Casimir bounds for Fe₄ as a sulfide-bridged chain

Sites 1, 4 are Fe²⁺ (s = 2); sites 2, 3 are Fe³⁺ (s = 5/2). H = Σ J Sᵢ·Sⱼ over 3 bonds (model values, cm⁻¹):
J = 250 on 1–2, 3–4
J = 200 on 2–3
Bound E₀, the lowest of its 900 energies, by splitting H into solvable pieces.

Bounds are rounded outwards (lower ones down, upper ones up). Gaps, the slack and its shares come from the printed numbers.

If H is a sum of pieces, E₀ is at least the sum of their lowest eigenvalues. S(A) sums the spins on the sites A, so S(A)² = Σ s(s+1) + 2Σ Sᵢ·Sⱼ. Two such spins of sizes a and b, coupled to c (written a ⊗ b → c), have S(A)·S(B) = [c(c+1) − a(a+1) − b(b+1)]/2. Images are under (1 4)(2 3).

Minimizing each bond, E₀ ≥ −2×250×2×(5/2 + 1) − 200×(5/2)×(5/2 + 1) = −5250. That would need S₂·S(1,3) = −7 − 8.75 = −15.75, below its minimum −13.75.

A star is a site with some of its neighbours. A linear program shares the couplings among stars:
  100 S₂·S(1,3) ≥ −100×(5/2)×(9/2 + 1) = −1375; likewise S₃·S(2,4)
  150 S₁·S₂ ≥ −150×2×(5/2 + 1) = −1050; likewise S₃·S₄
Pairs in several pieces get their full J: 150 + 100 = 250 on 1–2; 2×100 = 200 on 2–3 (and pairs equivalent by symmetry). So E₀ ≥ −2×1375 − 2×1050 = −4850.

Any state's mean energy bounds E₀ from above. A collinear state with 2, 4 down satisfies every bond and gives −3×1250 = −3750. In a coupled state Sᵢ acts as gᵢS(A) (projection theorem), with g = 1 at first. Joining A to B adds the energy K times the product S(A)·S(B), where K = Σ J gᵢgⱼ over the bonds between them:
  Align S(1,3) to 9/2: g = 4/9 for s = 2 and 5/9 for s = 5/2.
  Align S(2,4) to 9/2: g = 4/9 for s = 2 and 5/9 for s = 5/2.
  S(1,3) with S(2,4), 9/2 ⊗ 9/2 → 0: product (0 − 24.75 − 24.75)/2 = −24.75, K = 2×250×(4/9)×(5/9) + 200×(5/9)×(5/9) = 5000/27, energy −13750/3.
So E₀ ≤ −13750/3, with S = 0.

method | certified E₀ | relative gap to −4674.9
3 bonds | ≥ −5250.0 | 12%
+ 2 stars | ≥ −4850.0 | 3.7%
+ mixtures of S(A)², S(B)², S(A)·S(B) (<0.1 s) | ≥ −4850.0 | 3.7%
SDP, ⟨O†O⟩ ≥ 0 for O linear in the spins (4 moments, <0.1 s) | ≥ −5372.9 | 15%
SDP, O quadratic (17 moments, <0.1 s) | ≥ −4679.2 | 0.092%
collinear | ≤ −3750.0 | 20%
coupled | ≤ −4583.3 | 2.0%
diagonalization (blocks ≤ 20, <0.1 s) | −4675.0 to −4674.9 | 0

Uncertified ⟨Sᵢ·Sⱼ⟩, averaged over images, in the ground state (coupled state in brackets): −6.61 (−6.11) on 1–2, −6.86 (−7.64) on 2–3. The last split's slack, −4674.9 + 4850 = 175.1, divides among its pieces by how far their means in that state (from unrounded correlations) exceed their minima:
piece | mean | minimum | share with images
150 S₁·S₂ | −991 | −1050 | 67%
100 S₂·S(1,3) | −1346.5 | −1375 | 33%

Diagonalization finds S = 0 for the ground state. It puts other total spins, led by 1, above −4521.2, so at least 153.7 cm⁻¹ higher.